Order of two Bloch levels at X in a rectangular lattice with plane group pg

A particle in the infinite continuum has H = −∇² + V, with

V = −1.5 C₁ − 0.8 C₂ − 0.6 C₃
C₁ = sin x sin y
C₂ = sin 2y
C₃ = cos x cos 2y

The coordinates are the phases bᵢ·r of the cell's reciprocal basis, so ∇² = ∂x² + 0.5∂y², with energies in units of ħ²b₁²/2m. Reciprocal vectors G = (h, j) have integer entries, and |G|² = h² + 0.5j².

At Bloch vector k = (1/2, 0), sector A is odd under (x, y) → (−x, y + π). Sector B is even under (−x, y + π). Bound their lowest levels, E_A and E_B, and Δ = E_B − E_A.

Bounds are rounded outwards (lower ones down, upper ones up). Percentages, and bounds on Δ for this V, come from the printed numbers.

Term by term V ≥ −(1.5×1 + 0.8×1 + 0.6×1) = −2.9, and subdividing the cell proves V ≥ v = −2.03.

Sector A has symmetrized waves of kinetic energy 0.25, 0.75, 0.75, …, of which eleven are needed.

function | kinetic energy t | mean square
f₁ = sin(x/2) | 0.25 | 1/2
f₂ = cos(x/2) cos y | 0.75 | 1/4
f₃ = cos(x/2) sin y | 0.75 | 1/4
f₄ = sin(3x/2) | 2.25 | 1/2
f₅ = sin(x/2) sin 2y | 2.25 | 1/4
f₆ = sin(x/2) cos 2y | 2.25 | 1/4
f₇ = cos(3x/2) sin y | 2.75 | 1/4
f₈ = sin(3x/2) cos 2y | 4.25 | 1/4
f₉ = cos(x/2) cos 3y | 4.75 | 1/4
f₁₀ = cos(x/2) sin 3y | 4.75 | 1/4
f₁₁ = cos(3x/2) sin 3y | 6.75 | 1/4

C₁f₁ = (1/2) f₃ − (1/2) f₇
C₂f₁ = f₅
C₃f₁ = −(1/2) f₆ + (1/2) f₈
Vf₁ = −0.75 f₃ − 0.8 f₅ + 0.3 f₆ + 0.75 f₇ − 0.3 f₈
C₁f₃ = (1/4) f₁ + (1/4) f₄ − (1/4) f₆ − (1/4) f₈
C₂f₃ = (1/2) f₂ − (1/2) f₉
C₃f₃ = −(1/4) f₃ − (1/4) f₇ + (1/4) f₁₀ + (1/4) f₁₁
Vf₃ = −0.375 f₁ − 0.4 f₂ + 0.15 f₃ − 0.375 f₄ + 0.375 f₆ + 0.15 f₇ + 0.375 f₈ + 0.4 f₉ − 0.15 f₁₀ − 0.15 f₁₁

So f₁ has energy θ = 0.25, and squared couplings (after normalization) w₃ = 0.75²/2 = 0.28125, w₅ = 0.8²/2 = 0.32, w₆ = 0.3²/2 = 0.045, w₇ = 0.75²/2 = 0.28125 and w₈ = 0.3²/2 = 0.045. Orthogonal to f₁ and f₃, H ≥ t + v ≥ 0.75 − 2.03 = −1.28. So E = −1.38 is a lower bound if the Schur complement of H − E on f₁ and f₃ is nonnegative. Each other function lowers that by at most the product of its couplings over t + v − E, which leaves 1/2 × [[a, b], [b, c]], with
a = 1.63 − 0.365/1.6 − 0.28125/2.1 − 0.045/3.6 ≥ 1.255
c = 1.14 − 0.08/0.1 − 0.2109375/1.6 − 0.01125/2.1 − 0.0703125/3.6 − 0.09125/4.1 − 0.01125/6.1 ≥ 0.159
|b| = |−0.375 − 0.05625/1.6 − 0.05625/2.1 + 0.05625/3.6| ≤ 0.422
As a > 0 and ac ≥ b², E_A ≥ −1.38. From above, f₁ + u f₃ has energy (0.25 − 0.75 u + 0.45 u²)/(1 + 0.5 u²), and u = 0.79 gives E_A ≤ −0.04.

Sector B starts at t = 0.25, 0.75, 0.75, …, of which eleven are needed.

function | t | mean square
g₁ = cos(x/2) | 0.25 | 1/2
g₂ = sin(x/2) sin y | 0.75 | 1/4
g₃ = sin(x/2) cos y | 0.75 | 1/4
g₄ = cos(3x/2) | 2.25 | 1/2
g₅ = cos(x/2) cos 2y | 2.25 | 1/4
g₆ = cos(x/2) sin 2y | 2.25 | 1/4
g₇ = sin(3x/2) sin y | 2.75 | 1/4
g₈ = cos(3x/2) cos 2y | 4.25 | 1/4
g₉ = sin(x/2) sin 3y | 4.75 | 1/4
g₁₀ = sin(x/2) cos 3y | 4.75 | 1/4
g₁₁ = sin(3x/2) sin 3y | 6.75 | 1/4

C₁g₁ = (1/2) g₂ + (1/2) g₇
C₂g₁ = g₆
C₃g₁ = (1/2) g₅ + (1/2) g₈
Vg₁ = −0.75 g₂ − 0.3 g₅ − 0.8 g₆ − 0.75 g₇ − 0.3 g₈
C₁g₂ = (1/4) g₁ − (1/4) g₄ − (1/4) g₅ + (1/4) g₈
C₂g₂ = (1/2) g₃ − (1/2) g₁₀
C₃g₂ = (1/4) g₂ − (1/4) g₇ − (1/4) g₉ + (1/4) g₁₁
Vg₂ = −0.375 g₁ − 0.15 g₂ − 0.4 g₃ + 0.375 g₄ + 0.375 g₅ + 0.15 g₇ − 0.375 g₈ + 0.15 g₉ + 0.4 g₁₀ − 0.15 g₁₁

Here θ = 0.25, and w₂ = 0.75²/2 = 0.28125, w₅ = 0.3²/2 = 0.045, w₆ = 0.8²/2 = 0.32, w₇ = 0.75²/2 = 0.28125 and w₈ = 0.3²/2 = 0.045. Keeping g₁ and g₂, with E = −1.39 below 0.75 − 2.03:
a = 1.64 − 0.365/1.61 − 0.28125/2.11 − 0.045/3.61 ≥ 1.267
c = 0.995 − 0.08/0.11 − 0.2109375/1.61 − 0.01125/2.11 − 0.0703125/3.61 − 0.09125/4.11 − 0.01125/6.11 ≥ 0.087
|b| = |−0.375 + 0.05625/1.61 + 0.05625/2.11 − 0.05625/3.61| ≤ 0.329
As a > 0 and ac ≥ b², E_B ≥ −1.39. From above, g₁ + u g₂ has energy (0.25 − 0.75 u + 0.3 u²)/(1 + 0.5 u²), and u = 1 gives E_B ≤ −0.13.

So far −1.35 ≤ Δ ≤ 1.25, which leaves the order open. Now let P project on a sector's n functions of least kinetic energy, listed above or not. Ritz's upper bound ignores the rest. Schur's lower bound keeps the couplings to them, but lowers V to −2.03 among them. Aronszajn's lowers W = V + 2.03 ≥ 0 to WP(PWP)⁻¹PW, and also bounds the second level, which Temple's inequality needs.

sector | n | Ritz (upper) | Schur | Aronszajn | Temple | (upper − best lower)/splitting | time
A | 1 | 0.25 | −1.49 | −1.33 | no bound | 2.8×10⁴% | 3 ms
A | 3 | −0.10 | −0.82 | −0.64 | −5.57 | 9668% | 4 ms
A | 8 | −0.403 | −0.451 | −0.445 | −0.638 | 752% | 3 ms
A | 21 | −0.43505 | −0.43551 | −0.43550 | −0.44058 | 8.1% | 4 ms
A | 47 | −0.43544383 | −0.43544407 | −0.43544407 | −0.43545053 | 0.0043% | 8 ms
A | 107 | −0.43544405 | −0.43544406 | −0.43544406 | −0.43544406 | 0.00018% | 31 ms
B | 1 | 0.25 | −1.49 | −1.33 | no bound | 2.8×10⁴% | 4 ms
B | 3 | −0.18 | −0.74 | −0.61 | −7.12 | 7699% | 3 ms
B | 8 | −0.375 | −0.481 | −0.466 | −0.768 | 1629% | 4 ms
B | 21 | −0.4398 | −0.4413 | −0.4412 | −0.4542 | 25% | 5 ms
B | 47 | −0.44102909 | −0.44102947 | −0.44102946 | −0.44103863 | 0.0066% | 8 ms
B | 107 | −0.44102943 | −0.44102944 | −0.44102944 | −0.44102944 | 0.00018% | 18 ms

Hence −0.00558539 ≤ Δ ≤ −0.00558537, and B is lower. Among all the levels at this k (uncertified), E_A is band 2 and E_B is band 1.

First-order perturbation theory gives Δ = 0, missing the splitting. Second order gives 0.25 − 0.28125/0.5 − 0.365/2 − 0.28125/2.5 − 0.045/4 ≈ −0.61875 for A, which is provably too low, by about 3282% of |Δ|. For B it gives 0.25 − 0.28125/0.5 − 0.365/2 − 0.28125/2.5 − 0.045/4 ≈ −0.61875, which is provably too low, by about 3182% of |Δ|.

With λV in place of V, second order predicts Δ ≈ 0 at every λ.

λ | certified Δ
−1 | [0.00558, 0.00559]
0.25 | [−0.00101, −0.00100]
0.5 | [−0.00399, −0.00398]
1 | [−0.00559, −0.00558]
2 | [−0.00247, −0.00246]
4 | [−0.000330, −0.000329]